Lehmann's bounds on two ¹Σ⁺ levels of BeH₃⁵⁺ (line, R = 1.25 bohr)

Two electrons move in the continuum around fixed nuclei: Be, H(1), H(2) and H(3) lie on a line in that order, with spacing R, where R = 1.25. In atomic units Ĥ = h₁ + h₂ + 1/r₁₂, with h = −∇²/2 − 4/r_Be − 1/r_H(1) − 1/r_H(2) − 1/r_H(3). Energies omit the nuclear repulsion, 2·1/1.25 + 4/1.25 + 1/2.5 + 4/2.5 + 4/3.75 ≈ 7.867. The point group is C∞v, of whose rotations about the z axis only multiples of 45° are used to sort the states. In the sector ¹Σ⁺ (totally symmetric), the levels are E₀ ≤ E₁ ≤ …, with each multiplet counted once. Enclose the lowest few together.

Energy bounds are rounded outwards (lower ones and ρ down, upper ones up), and certified gaps are rounded up. The height above E₀ and its percentage come from the printed bounds.

The states of h below −1.52 are counted by the eigenvalues above 1 of its Birman–Schwinger kernel. Expanding that in 1540 Sturmians, with a bound on the rest, shows that eigenvalue number 19 is at most 0.958, so there are only 18: 8×σ + 4×π + δ. Gaussian orbitals |i⟩ approximate those, and 4×σ + 2×π more allow for correlation. Bounds on their residuals prove h ≥ Σ eᵢ|i⟩⟨i| − 1.52(1 − P), where P projects on all 26. These are the main ones used below, with their radius about the centre of charge, their mean inverse distance from each kind of centre (which shows where they sit) and their e:

orbital | √⟨r²⟩ | ⟨1/r_Be⟩ | ⟨1/r_H(1)⟩ | ⟨1/r_H(2)⟩ | ⟨1/r_H(3)⟩ | e
1σ | 1.14 | 3.99 | 0.81 | 0.40 | 0.27 | −9.476
2σ | 1.01 | 0.93 | 1.55 | 0.77 | 0.40 | −4.305
3σ | 1.87 | 0.58 | 0.74 | 1.22 | 0.79 | −3.183
4σ | 2.1 | 1.04 | 0.52 | 0.36 | 0.26 | −3.028
5σ | 2.4 | 0.55 | 0.70 | 0.66 | 0.80 | −2.280
6σ | 2.5 | 0.51 | 0.60 | 0.48 | 0.54 | −2.035
7σ | 3.1 | 0.41 | 0.46 | 0.58 | 0.41 | −1.645

Without repulsion a configuration has its bare energy, the sum of its e. A state with an electron outside P is only known to lie above −9.476 − 1.52 = −10.996, a ceiling on every bound from these orbitals. Bazley's projection restores part of the repulsion: by Cauchy–Schwarz, 1/r₁₂ is at least the operator that is (Q r₁₂ Q)⁻¹ on a set Q of configurations and 0 elsewhere, so that replacement lowers every level.

Alone in Q, a configuration is lifted by 1/⟨r₁₂⟩, which is less than its true ⟨1/r₁₂⟩, while the others stay at their bare energies. The lowest few are:

sector | configuration | bare | ⟨r₁₂⟩ | bare + 1/⟨r₁₂⟩ | ⟨1/r₁₂⟩
¹Σ⁺ | (1σ)² | −9.476 − 9.476 = −18.952 | 0.5485 | −17.13 | 2.49
¹Σ⁺ | 1σ 2σ | −9.476 − 4.305 = −13.781 | 1.435 | −13.08 | 0.932
¹Σ⁺ | 1σ 3σ | −9.476 − 3.183 = −12.659 | 2.459 | −12.25 | 0.594
¹Σ⁺ | 1σ 4σ | −9.476 − 3.028 = −12.504 | 1.438 | −11.81 | 0.992
¹Σ⁺ | 1σ 5σ | −9.476 − 2.280 = −11.756 | 2.670 | −11.38 | 0.556
¹Σ⁺ | 1σ 6σ | −9.476 − 2.035 = −11.511 | 2.687 | −11.14 | 0.498
¹Σ⁺ | 1σ 7σ | −9.476 − 1.645 = −11.121 | 3.201 | −10.81 | 0.407

That projection supplies a ρ ≤ Eₙ. Take the lowest n Ritz functions ψ of K correlated Gaussians, with upper bounds λ and residuals r = (Ĥ − λ)ψ. If their matrix of (Ĥ − x)(Ĥ − ρ) has k negative eigenvalues, then at least k levels lie between x and ρ, so Eₙ₋ₖ > x. That is Lehmann's bound. Even with half its kinetic energy, h is certified to stay above −19.8. So with T the electrons' kinetic energy and any s > 0, Ĥ + c ≥ (T + s)/2 for c = 39.6 + s/2. Dividing the product by Ĥ + c gives a weighted bound, in which (ρ + c)μ takes the place of ‖r‖² when x is near λ, for a certified μ ≥ 2⟨r|(T + s)⁻¹|r⟩. For comparison, "one by one" estimates the gap from applying that to single functions from the top down, each taking as its ρ the better of the result for the level above and Bazley's bound on it.

¹Σ⁺ has 12·13/2 (σ⊗σ) + 6·7/2 (π⊗π) + 1·2/2 (δ⊗δ) = 100 configurations. With Q made from the lowest orbitals:

orbitals | size of Q | E₀ ≥ | E₁ ≥ | E₂ ≥
1 | 1 | −17.129 | −13.781 | −12.659
2 | 3 | −17.109 | −13.069 | −12.659
4 | 4 | −17.105 | −13.067 | −12.659
5 | 7 | −17.100 | −13.041 | −12.504
8 | 13 | −17.062 | −13.039 | −12.196
12 | 25 | −17.052 | −13.027 | −12.163
18 | 47 | −17.042 | −13.025 | −12.162
22 | 71 | −16.988 | −12.997 | −12.132
26 | 100 | −16.832 | −12.984 | −12.123

Take n = 2, ρ = −12.123, s = 10 and c = 44.6. In brackets is each Ritz value's gap to its weighted lower bound, with both rounded outwards:

K | λ₀ | λ₁ | seconds
8 | −16.535 (3.766) | −12.798 (4.917) | 0.2
16 | −16.596 (0.283) | −12.912 (2.559) | 0.5
32 | −16.609 (0.048) | −12.948 (0.703) | 1.1
64 | −16.6120 (0.0076) | −12.957 (0.082) | 3.3
128 | −16.61242 (0.00070) | −12.9584 (0.0073) | 12
256 | −16.612455 (0.000073) | −12.95854 (0.00081) | 46

At K = 256, the certified gaps compare with the estimates from the matrix's diagonal alone:

level | ‖r‖²/(ρ − λ) | unweighted gap | μ(ρ + c)/(ρ − λ) | weighted gap | one by one
E₀ | 1.45/4.489455 ≈ 0.32 | 0.33 | 9.92×10⁻⁶·32.477/4.489455 ≈ 7.2×10⁻⁵ | 0.000073 | 8.6×10⁻⁵
E₁ | 1.34/0.83554 ≈ 1.6 | 1.7 | 2.08×10⁻⁵·32.477/0.83554 ≈ 0.00081 | 0.00081 | 0.00081

level | leading configurations (uncertified) | best enclosure | height above E₀
E₀ | (1σ)² 98% | [−16.612528, −16.612455] | —
E₁ | 1σ 2σ 90%, 1σ 3σ 8% | [−12.95935, −12.95854] | [3.653105, 3.653988] (±0.012%)